Overlapping pair projectors on two fused pentagons

Each site has d states, and Pᵢⱼ projects two sites on the pair state (i,j) = Σₖ|kk⟩/√d. Enclose the lowest eigenvalue E₀ of
  (a) H = −2P₁₂ − 3P₁₅ − 2P₁₈ − 4P₂₃ − 4P₃₄ − 2P₄₅ − 2P₅₆ − 4P₆₇ − 4P₇₈, with d = 3
  (b) H = −3P₁₂ − P₁₅ − 3P₁₈ − P₂₃ − P₃₄ − 3P₄₅ − 3P₅₆ − P₆₇ − P₇₈, with d = 4
  (c) H = −2P₁₂ − 3P₁₅ − 4P₁₈ − 4P₂₃ − 4P₃₄ − 2P₄₅ − 4P₅₆ − 2P₆₇ − 2P₇₈, with d = 4

Bounds, including intermediate ones, are rounded outwards (lower ones down, upper ones up). Percentages come from the rounded numbers as printed.

(a) Giving each term its own lowest eigenvalue, E₀ ≥ −27. Two projectors that share a site obey PP′P = P/d², so their ranges overlap by 1/d. Divide each bond's coupling into weights w for its two ends. Around one site, Σ wP is then at most the top eigenvalue of the Gram matrix with diagonal w and other entries √(ww′)/d. That matrix is diagonal plus rank one, so a number λ, no less than any w, is at least that eigenvalue if Σ w/(dλ − (d − 1)w) ≤ 1. Split −H into the left sides of
  2P₁₂ + (3/2)P₁₅ + 2P₁₈ ≤ 3.09, as 2/5.27 + 1.5/6.27 + 2/5.27 ≤ 0.9983
  4P₂₃ + 4P₃₄ ≤ 16/3, as 4/8 + 4/8 = 1
  (3/2)P₁₅ + 2P₄₅ + 2P₅₆ ≤ 3.09, as 1.5/6.27 + 2/5.27 + 2/5.27 ≤ 0.9983
  4P₆₇ + 4P₇₈ ≤ 16/3, as 4/8 + 4/8 = 1
So E₀ ≥ −2527/150 ≥ −16.8467.

For an upper bound, take 2a + b + c with a = (1,2)(3,4)(5,6)(7,8), b = (1,2)(3,4)(5,8)(6,7), c = (1,4)(2,3)(5,6)(7,8). Two such products, drawn together, form loops, and overlap by d^(loops − pairs). Pᵢⱼ multiplies that by 1 if i and j are an odd number of steps apart on a loop, by 1/d if an even number, and by 1/d² if on different loops. So
  ⟨a|H|a⟩ = −(12 + 15/9) = −41/3
  ⟨a|b⟩ = 1/3, ⟨a|H|b⟩ = −(1/3)(16 + 11/9) = −155/27
  ⟨a|c⟩ = 1/3, ⟨a|H|c⟩ = −(1/3)(16 + 11/9) = −155/27
  ⟨b|H|b⟩ = −(10 + 17/9) = −107/9
  ⟨b|c⟩ = 1/9, ⟨b|H|c⟩ = −(1/9)(20 + 7/9) = −187/81
  ⟨c|H|c⟩ = −(10 + 17/9) = −107/9
and ⟨H⟩ = [4·(−41/3) + 4·(−155/27) + 4·(−155/27) − 107/9 + 2·(−187/81) − 107/9]/[4 + 4·(1/3) + 4·(1/3) + 1 + 2·(1/9) + 1] = −653/45 ≤ −14.5111.

Hence −16.8467 ≤ E₀ ≤ −14.5111, a gap of 20% of the trial energy's depth below the spectrum's mean (at −3). Numerically (uncertified) E₀ ≈ −15.8356, so the upper bound has 57% of the slack.

(b) Term by term, E₀ ≥ −17. Split −H into the left sides of
  2P₁₂ + (1/2)P₁₅ + 2P₁₈ ≤ 2.57, as 2/4.28 + 0.5/8.78 + 2/4.28 ≤ 0.9916
  P₁₂ + P₂₃ ≤ 1.25, as 1/2 + 1/2 = 1
  P₃₄ + P₄₅ ≤ 1.25, as 1/2 + 1/2 = 1
  (1/2)P₁₅ + 2P₄₅ + 2P₅₆ ≤ 2.57, as 0.5/8.78 + 2/4.28 + 2/4.28 ≤ 0.9916
  P₅₆ + P₆₇ ≤ 1.25, as 1/2 + 1/2 = 1
  P₁₈ + P₇₈ ≤ 1.25, as 1/2 + 1/2 = 1
So E₀ ≥ −10.14.

For an upper bound, take 2a + b + c with a = (1,2)(3,4)(5,6)(7,8), b = (1,2)(3,6)(4,5)(7,8), c = (1,8)(2,7)(3,4)(5,6). So
  ⟨a|H|a⟩ = −(8 + 9/16) = −137/16
  ⟨a|b⟩ = 1/4, ⟨a|H|b⟩ = −(1/4)(11 + 6/16) = −91/32
  ⟨a|c⟩ = 1/4, ⟨a|H|c⟩ = −(1/4)(11 + 6/16) = −91/32
  ⟨b|H|b⟩ = −(7 + 10/16) = −61/8
  ⟨b|c⟩ = 1/16, ⟨b|H|c⟩ = −(1/16)(14 + 3/16) = −227/256
  ⟨c|H|c⟩ = −(7 + 10/16) = −61/8
and ⟨H⟩ = [4·(−137/16) + 4·(−91/32) + 4·(−91/32) − 61/8 + 2·(−227/256) − 61/8]/[4 + 4·(1/4) + 4·(1/4) + 1 + 2·(1/16) + 1] = −1895/208 ≤ −9.1105.

Hence −10.14 ≤ E₀ ≤ −9.1105, a gap of 13% of the trial energy's depth below the spectrum's mean (at −17/16).

(c) Term by term, E₀ ≥ −27. Split −H into the left sides of
  2P₁₂ + (3/2)P₁₅ + 2P₁₈ ≤ 2.8, as 2/5.2 + 1.5/6.7 + 2/5.2 ≤ 0.9932
  4P₂₃ + 4P₃₄ ≤ 5, as 4/8 + 4/8 = 1
  (3/2)P₁₅ + 2P₄₅ + 2P₅₆ ≤ 2.8, as 1.5/6.7 + 2/5.2 + 2/5.2 ≤ 0.9932
  2P₅₆ + 2P₆₇ ≤ 2.5, as 2/4 + 2/4 = 1
  2P₁₈ + 2P₇₈ ≤ 2.5, as 2/4 + 2/4 = 1
So E₀ ≥ −78/5 = −15.6.

For an upper bound, take a + b + c with a = (1,2)(3,4)(5,6)(7,8), b = (1,8)(2,7)(3,4)(5,6), c = (1,8)(2,3)(4,7)(5,6). So
  ⟨a|H|a⟩ = −(12 + 15/16) = −207/16
  ⟨a|b⟩ = 1/4, ⟨a|H|b⟩ = −(1/4)(16 + 11/16) = −267/64
  ⟨a|c⟩ = 1/16, ⟨a|H|c⟩ = −(1/16)(20 + 7/16) = −327/256
  ⟨b|H|b⟩ = −(12 + 15/16) = −207/16
  ⟨b|c⟩ = 1/4, ⟨b|H|c⟩ = −(1/4)(16 + 11/16) = −267/64
  ⟨c|H|c⟩ = −(12 + 15/16) = −207/16
and ⟨H⟩ = [−207/16 + 2·(−267/64) + 2·(−327/256) − 207/16 + 2·(−267/64) − 207/16]/[1 + 2·(1/4) + 2·(1/16) + 1 + 2·(1/4) + 1] = −2477/176 ≤ −14.0738.

Hence −15.6 ≤ E₀ ≤ −14.0738, a gap of 12% of the trial energy's depth below the spectrum's mean (at −27/16).